BH₃⁷⁺ as an irregular cluster: a lower bound from the local energy, built term by term

An electron moves around these fixed nuclei, with positions (x, y, z) in bohr:
  1: charge 5 at (0.01, 0, 0)
  2: charge 1 at (−0.24, −0.1, 0.1)
  3: charge 1 at (−0.47, −0.16, −0.01)
  4: charge 1 at (0.06, −0.26, 0.02)
E is the ground-state energy. In atomic units, without the constant repulsion between the nuclei, H = −∇²/2 + V, where V is the sum over the nuclei of −(charge)/(distance from the nucleus). Write Δ for ∇².
A variational calculation with many Gaussians gives E ≈ −21.084 (computed). The task is to prove a lower bound without a basis set.

Terms that are alike share a coefficient, and are written as sums:
  Σ is over all the nuclei
  Σ_A is over nucleus 1
  Σ_B is over nucleus 2
  Σ_C is over nucleus 3
  Σ_D is over nucleus 4
  Σ_K is over the pair (1, 4), 0.27 apart
  Σ_L is over the pair (2, 3), 0.26 apart
  Σ_M is over the pair (1, 2), 0.29 apart
  Σ_N is over the pair (2, 4), 0.35 apart
  Σ_T is over the triple (1, 2, 4)
Inside a sum, a, b and d are the electron's distances from the first, second and third nucleus. So |∇a| = 1 and Δa = 2/a, and c = ∇a·∇b is the cosine of the angle between the directions to the two nuclei. Also r² = x² + y² + z².

The local energy of φ = exp(−S) is
  W = Hφ/φ = V + ΔS/2 − |∇S|²/2.
For any state ψ, integration by parts gives ⟨ψ|H − W|ψ⟩ = ∫|∇ψ − ψ∇φ/φ|²/2 ≥ 0, so E ≥ inf W (Barta's inequality). Here S must be finite inside the region. It may have cusps, but no kink across a surface, which would add a delta function to W. W is concave in the coefficients of S, so optimizing them is a convex problem with one constraint for each configuration, and only a few constraints are active. Adding a multiple of f to S changes W at the rate Δf/2 − ∇S·∇f. It can raise the best bound by at most its coefficient times the sum of these rates, weighted by the active constraints' Lagrange multipliers. Limits are for ε → 0⁺. Where W diverges, the constraint is that its leading coefficient is not negative, and the rates are those of that coefficient. The rates use the printed coefficients. Multipliers and optimized values are only computed. The multipliers add up to 1, apart from those where W diverges, and negligible ones are left out. “Proved” means that W ≥ the bound was verified for all configurations by interval arithmetic on boxes, with 1/r as a coordinate far away, and with each pole bounded through its coefficient. Proved bounds are rounded down, and the gaps and their percentages come from the bounds and E as printed.

Start with S = α Σ_A(a) + β Σ_B(a) + γ Σ_C(a) + δ Σ_D(a), a product of orbitals on all the nuclei. W's poles at the nuclei must not be negative, so α ≥ 5, β ≥ 1, γ ≥ 1 and δ ≥ 1. But far away all the ∇a are parallel, so |∇S|² tends to at least 64, and the best bound is only −32. S needs each cusp only near its own nucleus.

Each new term comes from a scan of simple ones, with additive constants sized from the variational calculation. Every candidate in turn is added, with all the coefficients roughly optimized, and one is picked by how close its bound comes to the computed E, with a penalty for a long formula. The other candidates shown are sampled afterwards, favouring those that gain, but leaving out any that beat it or nearly tie. Pairs of the candidates shown are tried too, though some may be skipped. A pair is kept only if it looks clearly better than those tried that include the term picked and have no tiny coefficient. The search also tries dropping a term that it added earlier, or changing any additive constant in it. These tries are reported only when they are adopted.

Round 1. About 420 candidates are tried for a term ηf, including these:
  f = Σ_K(a/(0.2 + b)), Δf = Σ_K(2/(a(0.2 + b)) − 2a/(b(0.2 + b)²) − 2c/(0.2 + b)² + 2a/(0.2 + b)³).
  f = ln(Σ(exp(−5a))), for which, with m for the sum, ∇m = Σ((−5 exp(−5a))∇a), Δm = Σ((25 − 10/a) exp(−5a)) and Δf = Δm/m − |∇m|²/m².
  f = Σ_N((a − b)²/(a + b)²), Δf = Σ_N(4(a − b)/(a(a + b)²) − 4(a − b)/(b(a + b)²) + 4(1 − c)/(a + b)² − 4(a − b)²/(a(a + b)³) − 4(a − b)²/(b(a + b)³) + 12(1 + c)(a − b)²/(a + b)⁴).
  f = ln(10 Σ_A(exp(−2.5a)) + Σ_B(exp(−2.5a)) + Σ_C(exp(−2.5a)) + Σ_D(exp(−2.5a))).
With all the coefficients optimized again:
  f | best η | bound
  Σ_K(a/(0.2 + b)) | −0.26 | −28.2
  ln(Σ(exp(−5a))) | −0.34 | −22.4
  Σ_N((a − b)²/(a + b)²) | −0.18 | −25.4
  ln(10 Σ_A(exp(−2.5a)) + Σ_B(exp(−2.5a)) + Σ_C(exp(−2.5a)) + Σ_D(exp(−2.5a))) | −2.6 | −21.7
Keep ln(10 Σ_A(exp(−2.5a)) + Σ_B(exp(−2.5a)) + Σ_C(exp(−2.5a)) + Σ_D(exp(−2.5a))), so that S = α Σ_A(a) + β Σ_B(a) + γ Σ_C(a) + δ Σ_D(a) + η ln(10 Σ_A(exp(−2.5a)) + Σ_B(exp(−2.5a)) + Σ_C(exp(−2.5a)) + Σ_D(exp(−2.5a))).
With η = −2.55, δ = 0.1, γ = 0, β = 0.07 and α = −0.53, E ≥ −21.68 is proved, which leaves a gap of 0.60 to the computed E.
At the optimum, the active constraints are:
  (1) (−0.039, 0.078, −0.117), 0.15 from nucleus 1: multiplier 0.48
  (2) (−0.02, 0, 0.2), 0.20 from nucleus 1: multiplier 0.37
  (3) (0.09, −0.33, 0.02), 0.076 from nucleus 4: multiplier 0.15

Round 2. About 400 candidates are tried for a term ζf, including these:
  f = Σ_M(ab/(a + b)), Δf = Σ_M(2a/(b(a + b)) + 2b/(a(a + b)) + 2c/(a + b) − 2a(2 + c)/(a + b)² − 2b(2 + c)/(a + b)² + 4ab(1 + c)/(a + b)³).
  f = Σ_T(ln(a + b + d)).
  f = ln(Σ(exp(−4a))), for which, with m for the sum, ∇m = Σ((−4 exp(−4a))∇a), Δm = Σ((16 − 8/a) exp(−4a)) and Δf = Δm/m − |∇m|²/m².
  f = ln(Σ(a)), for which, with m for the sum, ∇m = Σ((1)∇a), Δm = Σ(2/a) and Δf = Δm/m − |∇m|²/m².
  f = x²/(0.2 + r²), Δf = 2/(0.2 + r²) − 14x²/(0.2 + r²)² + 8r²x²/(0.2 + r²)³.
  f = Σ_A(ln(0.2 + a²)), Δf = Σ_A(6/(0.2 + a²) − 4a²/(0.2 + a²)²).
With all the coefficients optimized again:
  f | rates at (1), (2), (3) | weighted sum | best ζ | bound
  Σ_M(ab/(a + b)) | −0.20, −0.60, −1.5 | −0.54 | −0.024 | −21.65
  Σ_T(ln(a + b + d)) | −6.7, −3.0, −3.1 | −4.8 | −0.059 | −21.48
  ln(Σ(exp(−4a))) | 2.2, 2.3, −12 | 0.11 | no gain (meaning under about 1% of what is left to gain)
  ln(Σ(a)) | −3.7, −2.2, −2.9 | −3.0 | −0.064 | −21.50
  x²/(0.2 + r²) | 3.9, 4.1, 1.9 | 3.7 | 0.019 | −21.60
  Σ_A(ln(0.2 + a²)) | 5.1, 2.2, −5.2 | 2.5 | 0.069 | −21.53
Keep Σ_T(ln(a + b + d)), so that S = α Σ_A(a) + β Σ_B(a) + γ Σ_C(a) + δ Σ_D(a) + η ln(10 Σ_A(exp(−2.5a)) + Σ_B(exp(−2.5a)) + Σ_C(exp(−2.5a)) + Σ_D(exp(−2.5a))) + ζ Σ_T(ln(a + b + d)).
With ζ = −0.06, η = −2.46, δ = 0.2, γ = −0.02, β = 0.192 and α = −0.27, E ≥ −21.49 is proved, which leaves a gap of 0.41.
At the optimum, the active constraints are:
  (1) (−0.02, 0.14, −0.11), 0.18 from nucleus 1: multiplier 0.74
  (2) (−0.06, −0.15, 0.05), 0.17 from nuclei 1 and 4: multiplier 0.22
  (3) (0.07, −0.29, 0.02), 0.032 from nucleus 4: multiplier 0.04
  (4) (ε − 0.24, −0.1, 0.1), on nucleus 2: εW → β − 0.367η + 1.57ζ − 1 (to three digits), multiplier 0.24

Round 3. About 400 candidates are tried for a term κf, including these:
  f = Σ_K(a/(a + b)), Δf = Σ_K(2/(a(a + b)) − 2(2 + c)/(a + b)² − 2a/(b(a + b)²) + 4a(1 + c)/(a + b)³).
  f = ln(Σ_A(exp(−6a)) + Σ_B(exp(−6a)) + Σ_C(exp(−6a)) + 0.03 Σ_D(exp(−6a))).
  f = Σ_A(a²/(1 + a)), Δf = Σ_A(6/(1 + a) − 6a/(1 + a)² + 2a²/(1 + a)³).
  f = ln(0.2 + r²), Δf = 6/(0.2 + r²) − 4r²/(0.2 + r²)².
Two more from the sample are left out, because their weighted sums of rates are unreliable.
With all the coefficients optimized again:
  f | rates at (1), (2), (3), (4) | weighted sum | best κ | bound
  Σ_K(a/(a + b)) | −0.89, −8.3, −57, 0 | −4.8 | −0.027 | −21.41
  ln(Σ_A(exp(−6a)) + Σ_B(exp(−6a)) + Σ_C(exp(−6a)) + 0.03 Σ_D(exp(−6a))) | 6.8, −10, 2.8, −4.3 | 1.9 | 0.038 | −21.43
  Σ_A(a²/(1 + a)) | 0.53, 1.1, −0.48, 0 | 0.62 | 0.34 | −21.34
  ln(0.2 + r²) | 2.7, 5.8, −3.6, 0 | 3.1 | 0.053 | −21.35
Keep Σ_A(a²/(1 + a)), so that S = α Σ_A(a) + β Σ_B(a) + γ Σ_C(a) + δ Σ_D(a) + η ln(10 Σ_A(exp(−2.5a)) + Σ_B(exp(−2.5a)) + Σ_C(exp(−2.5a)) + Σ_D(exp(−2.5a))) + ζ Σ_T(ln(a + b + d)) + κ Σ_A(a²/(1 + a)).
With κ = 0.3, ζ = −0.047, η = −2.6, δ = 0.16, γ = −0.02, β = 0.145 and α = −0.674, E ≥ −21.36 is proved, which leaves a gap of 0.28.
At the optimum, the active constraints are:
  (1) (0.12, −0.44, 0.02), 0.19 from nucleus 4: multiplier 0.39
  (2) (−0.05, 0.1, −0.1), 0.15 from nucleus 1: multiplier 0.33
  (3) (−0.07, −0.13, 0.06), 0.16 from nucleus 1: multiplier 0.21
  (4) (0.01, 0.05, −0.02), 0.054 from nucleus 1: multiplier 0.06
  (5) (−0.12, −0.03, 0.31), 0.25 from nucleus 2: multiplier 0.01

Round 4. About 390 candidates are tried for a term νf, including these:
  f = Σ_L(ln(0.2 + ab)), Δf = Σ_L(2a/(b(0.2 + ab)) + 2b/(a(0.2 + ab)) + 2c/(0.2 + ab) − a²/(0.2 + ab)² − b²/(0.2 + ab)² − 2abc/(0.2 + ab)²).
  f = ln(Σ(exp(−5a))).
  f = Σ_K(ln(0.2 + ab)), Δf = Σ_K(2a/(b(0.2 + ab)) + 2b/(a(0.2 + ab)) + 2c/(0.2 + ab) − a²/(0.2 + ab)² − b²/(0.2 + ab)² − 2abc/(0.2 + ab)²).
  f = x²/(0.2 + r²)², Δf = 2/(0.2 + r²)² − 28x²/(0.2 + r²)³ + 24r²x²/(0.2 + r²)⁴.
  f = x²/√(0.2 + r²), Δf = −7x²/((0.2 + r²)√(0.2 + r²)) + 3r²x²/((0.2 + r²)²√(0.2 + r²)) + 2/√(0.2 + r²).
With all the coefficients optimized again:
  f | rates at (1), (2), (3), (4), (5) | weighted sum | best ν | bound
  Σ_L(ln(0.2 + ab)) | −7.12, −0.338, 14.6, −1.14, 0.171 | 0.11 | no gain
  ln(Σ(exp(−5a))) | 9.21, 3.34, −12.3, −34.8, 8.82 | 0.11 | no gain
  Σ_K(ln(0.2 + ab)) | −2.6, 1.1, 4.8, 21, −4.9 | 1.6 | 0.032 | −21.311
  x²/(0.2 + r²)² | 3.8, 15, 10, 24, 5.7 | 10 | 0.0040 | −21.314
  x²/√(0.2 + r²) | 0.81, 1.7, 1.5, 2.2, 1.1 | 1.3 | 0.044 | −21.302
Keep x²/√(0.2 + r²), so that S = α Σ_A(a) + β Σ_B(a) + γ Σ_C(a) + δ Σ_D(a) + η ln(10 Σ_A(exp(−2.5a)) + Σ_B(exp(−2.5a)) + Σ_C(exp(−2.5a)) + Σ_D(exp(−2.5a))) + ζ Σ_T(ln(a + b + d)) + κ Σ_A(a²/(1 + a)) + νx²/√(0.2 + r²).
With ν = 0.04, κ = 0.3, ζ = −0.04, η = −2.65, δ = 0.14, γ = −0.01, β = 0.12 and α = −0.793, E ≥ −21.31 is proved, which leaves a gap of 0.23.
At the optimum, the active constraints are:
  (1) (0.18, −0.38, 0.02), 0.17 from nucleus 4: multiplier 0.34
  (2) (−0.15, 0.14, −0.05), 0.22 from nucleus 1: multiplier 0.26
  (3) (−0.07, −0.13, 0.06), 0.16 from nucleus 1: multiplier 0.19
  (4) (0.02, 0.05, −0.01), 0.052 from nucleus 1: multiplier 0.08
  (5) (−0.12, 0.1, −0.1), 0.19 from nucleus 1: multiplier 0.08
  (6) (0.37, −0.1, 0.02), 0.35 from nucleus 4: multiplier 0.05

Round 5. About 390 candidates are tried for a term τf, including these:
  f = Σ_N(1/(a² + b²)), Δf = Σ_N(−12/(a² + b²)² + 8a²/(a² + b²)³ + 8b²/(a² + b²)³ + 16abc/(a² + b²)³).
  f = Σ_M((a − b)³), Δf = Σ_M(−6a²/b + 30a + 6b²/a − 30b − 12ac + 12bc).
  f = z²/√(0.2 + r²), Δf = −7z²/((0.2 + r²)√(0.2 + r²)) + 3r²z²/((0.2 + r²)²√(0.2 + r²)) + 2/√(0.2 + r²).
  f = Σ_T(ln(a² + b² + d²)).
With all the coefficients optimized again:
  f | rates at (1), (2), (3), (4), (5), (6) | weighted sum | best τ | bound
  Σ_N(1/(a² + b²)) | 92, 80, −1400, 140, 85, 46 | −190 | −0.00053 | −21.268
  Σ_M((a − b)³) | −0.10, −0.30, −0.11, 2.6, −0.42, 0.084 | 0.046 | no gain
  z²/√(0.2 + r²) | 1.6, 1.7, 1.6, 2.2, 0.62, 1.7 | 1.6 | 0.0070 | −21.297
  Σ_T(ln(a² + b² + d²)) | −18, −13, 89, −4.0, −11, −17 | 5.4 | 0.0082 | −21.265
Keep Σ_T(ln(a² + b² + d²)), so that S = α Σ_A(a) + β Σ_B(a) + γ Σ_C(a) + δ Σ_D(a) + η ln(10 Σ_A(exp(−2.5a)) + Σ_B(exp(−2.5a)) + Σ_C(exp(−2.5a)) + Σ_D(exp(−2.5a))) + ζ Σ_T(ln(a + b + d)) + κ Σ_A(a²/(1 + a)) + νx²/√(0.2 + r²) + τ Σ_T(ln(a² + b² + d²)).
With τ = 0.008, ν = 0.03, κ = 0.22, ζ = −0.064, η = −2.67, δ = 0.137, γ = 0, β = 0.122 and α = −0.799, E ≥ −21.274 is proved, which leaves a gap of 0.19.

In all, S = −0.799 Σ_A(a) + 0.122 Σ_B(a) + 0.137 Σ_D(a) − 2.67 ln(10 Σ_A(exp(−2.5a)) + Σ_B(exp(−2.5a)) + Σ_C(exp(−2.5a)) + Σ_D(exp(−2.5a))) − 0.064 Σ_T(ln(a + b + d)) + 0.22 Σ_A(a²/(1 + a)) + 0.03x²/√(0.2 + r²) + 0.008 Σ_T(ln(a² + b² + d²))
gives E ≥ −21.274. The gap is 0.90% of the binding energy, −E.